Limits on short-range order in an alloy on the Shastry–Sutherland lattice

The infinite Shastry–Sutherland lattice has sites (1,−2), (−2,−1), (2,1), (−1,2), repeated with periods (6,0) and (0,6), with metric R² = x² + y². A fraction θ of the sites hold solute atoms (n = 1), and the rest host atoms (n = 0). Each symmetry class of pairs has a mean P = ⟨nᵢnⱼ⟩ and a Warren–Cowley parameter α = (P − θ²)/(θ − θ²).

class | R² | example | pairs per site
1 | 8 | (4,−1) to (2,1) | 1/2
2 | 10 | (2,1) to (−1,2) | 2
3 | 20 | (−2,−1) to (2,1) | 1
5 | 34 | (1,−2) to (−4,1) | 2

Bound α₅ from both sides, over all arrangements with (θ, α₁, α₂, α₃) = (1/2, 0.3, −0.5, 0.25), (1/2, 0.1, −0.4, 0.8), (1/4, 0.1, −0.05, −0.2), (1/2, −0.9, 0, −0.4), (1/4, −0.3, −0.3, 0.35), (2/5, −0.15, −0.4, 0.05), (1/3, 0.1, −0.2, 0.75), (1/4, 0.3, −0.05, 0.25) or (1/3, 0.75, −0.5, 0.4).

An inequality that holds in every state of a small cluster can be averaged over all the cluster's symmetry images. That makes it a linear constraint on the moments (θ, P₁, P₂, P₃, P₅) in any configuration, periodic or not. Below, a, b, c, … are the values on a cluster's sites, in order, and brackets give the classes of their pairs. Coexisting domains of periodic structures attain any weighted mean of their moments.

For (1/2, 0.3, −0.5, 0.25), P = (1 + α)/4.
Trivially P₁ ≥ 0, so α₁ ≥ −1. Let I be solute atoms only where x ≡ 1 mod 3 (4-site cell), with moments (1/2, 0, 1/4, 0, 1/4). Pure I attains it.
On the pair a (4,−1), b (2,1) [in class 1], L₁ = ⟨b(1−a)⟩ = θ − P₁ ≥ 0.
P₁ = θ − L₁ ≤ 1/2, so α₁ ≤ 1. Let II be the pure host, with moments (0, 0, 0, 0, 0). Let III be the pure solute, with moments (1, 1, 1, 1, 1). The mixture (1/2) II + (1/2) III attains it.

Now fix α₁ = 0.3, so that P₁ = 13/40.
On the triangle a (2,1), b (−1,2), c (1,4) [bc in class 1; ab, ac in 2], the integer N = a+b+c has ⟨N⟩ = 3θ and ⟨N²⟩ = 3θ + 2P₁ + 4P₂, so (N−1)(N−2) ≥ 0 gives L₂ = 1 − 3θ + P₁ + 2P₂ ≥ 0.
P₂ = (3θ + L₂ − 1 − P₁)/2 ≥ 7/80, so α₂ ≥ −13/20. Let IV be solute atoms only where x ≡ 0 mod 2 (4-site cell), with moments (1/2, 1/2, 0, 1/2, 0). The mixture (7/20) I + (13/20) IV attains it.
On the sites of L₂, (b+c−a)(b+c−a−1) ≥ 0 gives L₃ = θ + P₁ − 2P₂ ≥ 0.
P₂ = (θ + P₁ − L₃)/2 ≤ 33/80, so α₂ ≤ 13/20. The mixture (13/40) II + (7/20) I + (13/40) III attains it.

Now fix α₂ = −0.5, so that P₁ = 13/40 and P₂ = 1/8.
On (1,−2), (2,1), (−1,2) [ab, bc in 2; ac in 3], (a+b+c−1)(a+b+c−2) ≥ 0 gives L₄ = 1 − 3θ + 2P₂ + P₃ ≥ 0.
P₃ = 3θ + L₄ − 1 − 2P₂ ≥ 1/4, so α₃ ≥ 0. Let V be solute atoms only where x + y ≡ 1 mod 4 (8-site cell), with moments (1/2, 1/2, 1/4, 0, 1/4). The mixture (7/20) I + (1/2) IV + (3/20) V attains it.
On (−2,−1), (2,1) [in class 3], L₅ = ⟨b(1−a)⟩ = θ − P₃ ≥ 0.
P₃ = θ − L₅ ≤ 1/2, so α₃ ≤ 1. Let VI be solute atoms only where 3x + y ≡ 1, 11 mod 12 (8-site cell), with moments (1/2, 0, 1/4, 1/2, 1/4). The mixture (3/80) II + (7/20) VI + (23/40) IV + (3/80) III attains it.

Now fix α₃ = 0.25, so that P₁ = 13/40, P₂ = 1/8 and P₃ = 5/16.
On (4,−1), (−1,2), (1,4) [bc in 1; ab, ac in 5], (a+b+c−1)(a+b+c−2) ≥ 0 gives L₆ = 1 − 3θ + P₁ + 2P₅ ≥ 0.
P₅ = (3θ + L₆ − 1 − P₁)/2 ≥ 7/80, so α₅ ≥ −13/20. Let VII be solute atoms only where y ≡ 1, 2, 4, 5 mod 12 (8-site cell), with moments (1/2, 1/4, 3/8, 1/4, 1/8). Let VIII be solute atoms only where y ≡ 1, 2, 4 mod 9 (12-site cell), with moments (1/2, 1/3, 1/4, 1/6, 1/12). The mixture (11/40) I + (1/10) VII + (3/40) VIII + (11/20) IV attains it.
On (4,−1), (2,1), (−1,2) [ab in 1; bc in 2; ac in 5], (b+c−a)(b+c−a−1) ≥ 0 gives L₇ = θ − P₁ + P₂ − P₅ ≥ 0.
P₅ = θ − P₁ + P₂ − L₇ ≤ 3/10, so α₅ ≤ 1/5. Let IX be solute atoms only where y ≡ 1, 4, 8, 11 mod 12 (8-site cell), with moments (1/2, 1/4, 1/8, 1/4, 3/8). The mixture (1/32) II + (7/10) IX + (17/80) IV + (1/40) V + (1/32) III attains it. These bounds on α₅ span 43% of a lone pair's range, −1 to 1.

For (1/2, 0.1, −0.4, 0.8), P = (1 + α)/4, so P₁ = 11/40, P₂ = 3/20 and P₃ = 9/20.
P₅ = (3θ + L₆ − 1 − P₁)/2 ≥ 9/80, so α₅ ≥ −11/20. The mixture (1/40) I + (7/20) VI + (3/20) VII + (19/40) IV attains it.
On (−2,−1), (2,1), (1,4) [bc in 2; ab in 3; ac in 5], (b+c−a)(b+c−a−1) ≥ 0 gives L₈ = θ + P₂ − P₃ − P₅ ≥ 0.
P₅ = θ + P₂ − P₃ − L₈ ≤ 1/5, so α₅ ≤ −1/5. The mixture (3/80) II + (7/20) VI + (1/5) IX + (3/8) IV + (3/80) III attains it. These bounds on α₅ span 18% of a lone pair's range, −1 to 1. They rule out α₅ = 0.

For (1/4, 0.1, −0.05, −0.2), P = (1 + 3α)/16, so P₁ = 13/160, P₂ = 17/320 and P₃ = 1/40.
Trivially P₅ ≥ 0, so α₅ ≥ −1/3. Let X be solute atoms only where x + y ≡ 1 mod 3 (4-site cell), with moments (1/4, 0, 0, 0, 0). Let XI be solute atoms only where x + y ≡ 1, 5 mod 12 (8-site cell), with moments (1/4, 1/4, 0, 0, 0). Let XII be solute atoms only where y ≡ 1, 2 mod 9 (12-site cell), with moments (1/3, 0, 1/6, 0, 0). The mixture (5/32) II + (1/4) X + (9/40) XI + (51/160) XII + (1/20) IV attains it.
On the sites of L₆, (b+c−a)(b+c−a−1) ≥ 0 gives L₉ = θ + P₁ − 2P₅ ≥ 0.
P₅ = (θ + P₁ − L₉)/2 ≤ 53/320, so α₅ ≤ 11/20. Let XIII be solute atoms only where y ≡ 1, 8 mod 12 (8-site cell), with moments (1/4, 0, 0, 0, 1/8). Let XIV be solute atoms only at (4,−13), (−1,−10), (−2,−7), (4,−7), (10,−7), (−4,−5), (−7,−4), (−1,−4), (1,−2), (7,−2), (4,−1), (−10,1), (−4,1), (2,1), (1,4), (7,4), (−4,7), (11,8), (1,10), (5,14), with periods (24,0), (12,24) (64-site cell), with moments (5/16, 3/32, 1/16, 0, 13/64). The mixture (39/160) II + (3/40) XIII + (3/5) XIV + (3/40) IX + (1/160) III attains it. These bounds on α₅ span 66% of a lone pair's range, −1/3 to 1.

For (1/2, −0.9, 0, −0.4), P = (1 + α)/4, so P₁ = 1/40, P₂ = 1/4 and P₃ = 3/20.
P₅ = (3θ + L₆ − 1 − P₁)/2 ≥ 19/80, so α₅ ≥ −1/20. The mixture (27/40) I + (1/4) VI + (1/20) VII + (1/40) IV attains it.
P₅ = (θ + P₁ − L₉)/2 ≤ 21/80, so α₅ ≤ 1/20. The mixture (1/30) XIII + (2/3) I + (1/4) VI + (1/30) IX + (1/60) III attains it. These bounds on α₅ span 5.0% of a lone pair's range, −1 to 1.

For (1/4, −0.3, −0.3, 0.35), P = (1 + 3α)/16, so P₁ = 1/160, P₂ = 1/160 and P₃ = 41/320.
Trivially P₅ ≥ 0, so α₅ ≥ −1/3. Let XV be solute atoms only where x − y ≡ 1, 11 mod 12 (8-site cell), with moments (1/4, 0, 0, 1/4, 0). Let XVI be solute atoms only where 8x − y ≡ 2, 4, 10, 15, 20, 26, 28 mod 36 (24-site cell), with moments (1/3, 1/12, 1/6, 1/6, 0). The mixture (3/160) II + (37/80) X + (19/40) XV + (3/80) XVI + (1/160) IV attains it.
P₅ = (θ + P₁ − L₉)/2 ≤ 41/320, so α₅ ≤ 7/20. Let XVII be solute atoms only where y ≡ 1, 5 mod 9 (12-site cell), with moments (1/3, 0, 0, 1/6, 1/6). The mixture (43/160) II + (111/160) XVII + (1/80) VI + (1/40) IX attains it. These bounds on α₅ span 51% of a lone pair's range, −1/3 to 1.

For (2/5, −0.15, −0.4, 0.05), P = (4 + 6α)/25, so P₁ = 31/250, P₂ = 8/125 and P₃ = 43/250.
On a (4,−1), b (2,1), c (−1,2), d (1,4) [ab, cd in 1; bc, bd in 2; ac, ad in 5], N = a+b+c+d has ⟨N⟩ = 4θ and ⟨N²⟩ = 4θ + 4P₁ + 4P₂ + 4P₅, so (N−1)(N−2) ≥ 0 gives L₁₀ = 1 − 4θ + 2P₁ + 2P₂ + 2P₅ ≥ 0.
P₅ = (4θ + L₁₀ − 1 − 2P₁ − 2P₂)/2 ≥ 14/125, so α₅ ≥ −1/5. The mixture (26/125) X + (36/125) XVII + (32/125) I + (31/125) IV attains it.
P₅ = (θ + P₁ − L₉)/2 ≤ 131/500, so α₅ ≤ 17/40. The mixture (26/125) XIII + (36/125) XVII + (1/125) I + (62/125) IX attains it. These bounds on α₅ span 38% of a lone pair's range, −2/3 to 1.

For (1/3, 0.1, −0.2, 0.75), P = (1 + 2α)/9, so P₁ = 2/15, P₂ = 1/15 and P₃ = 5/18.
On the sites of L₈, (a−b+c)(a−b+c−1) ≥ 0 gives L₁₁ = θ − P₂ − P₃ + P₅ ≥ 0.
P₅ = P₂ + P₃ + L₁₁ − θ ≥ 1/90, so α₅ ≥ −9/20. The mixture (7/15) XV + (1/3) XVI + (17/90) IV + (1/90) III attains it.
P₅ = θ + P₂ − P₃ − L₈ ≤ 11/90, so α₅ ≤ 1/20. The mixture (1/5) II + (4/15) XV + (7/45) VI + (2/9) IX + (7/45) IV attains it. These bounds on α₅ span 33% of a lone pair's range, −1/2 to 1.

For (1/4, 0.3, −0.05, 0.25), P = (1 + 3α)/16, so P₁ = 19/160, P₂ = 17/320 and P₃ = 7/64.
Trivially P₅ ≥ 0, so α₅ ≥ −1/3. The mixture (7/32) II + (33/160) X + (23/160) XI + (51/160) XVI + (9/80) IV attains it.
On the sites of L₁₀, N = b+c+d−a has ⟨N⟩ = 2θ and ⟨N²⟩ = 4θ + 4P₂ − 4P₅, so N(N−1) ≥ 0 gives L₁₂ = θ + 2P₂ − 2P₅ ≥ 0.
P₅ = (θ + 2P₂ − L₁₂)/2 ≤ 57/320, so α₅ ≤ 37/60. Let XVIII be solute atoms only at (−1,−4), (4,−1), (2,1), (7,4), with periods (12,0), (0,12) (16-site cell), with moments (1/4, 1/8, 0, 0, 1/8). The mixture (69/160) II + (1/40) XIII + (1/10) XVIII + (3/160) XVII + (17/40) IX attains it. These bounds on α₅ span 71% of a lone pair's range, −1/3 to 1.

For (1/3, 0.75, −0.5, 0.4), P = (1 + 2α)/9, so P₁ = 5/18, P₂ = 0 and P₃ = 1/5.
Trivially P₅ ≥ 0, so α₅ ≥ −1/2. The mixture (4/45) X + (2/15) XV + (4/9) XI + (1/3) IV attains it.
P₅ = θ − P₁ + P₂ − L₇ ≤ 1/18, so α₅ ≤ −1/4. Let XIX be solute atoms only where x − y ≡ 0, 1, 8 mod 9 (12-site cell), with moments (1/3, 1/6, 0, 1/6, 1/6). The mixture (1/15) II + (14/45) XI + (1/3) XIX + (13/45) IV attains it. These bounds on α₅ span 17% of a lone pair's range, −1/2 to 1. They rule out α₅ = 0.

The searches whose results were kept took 0.1 s, with candidate clusters and inequalities already listed.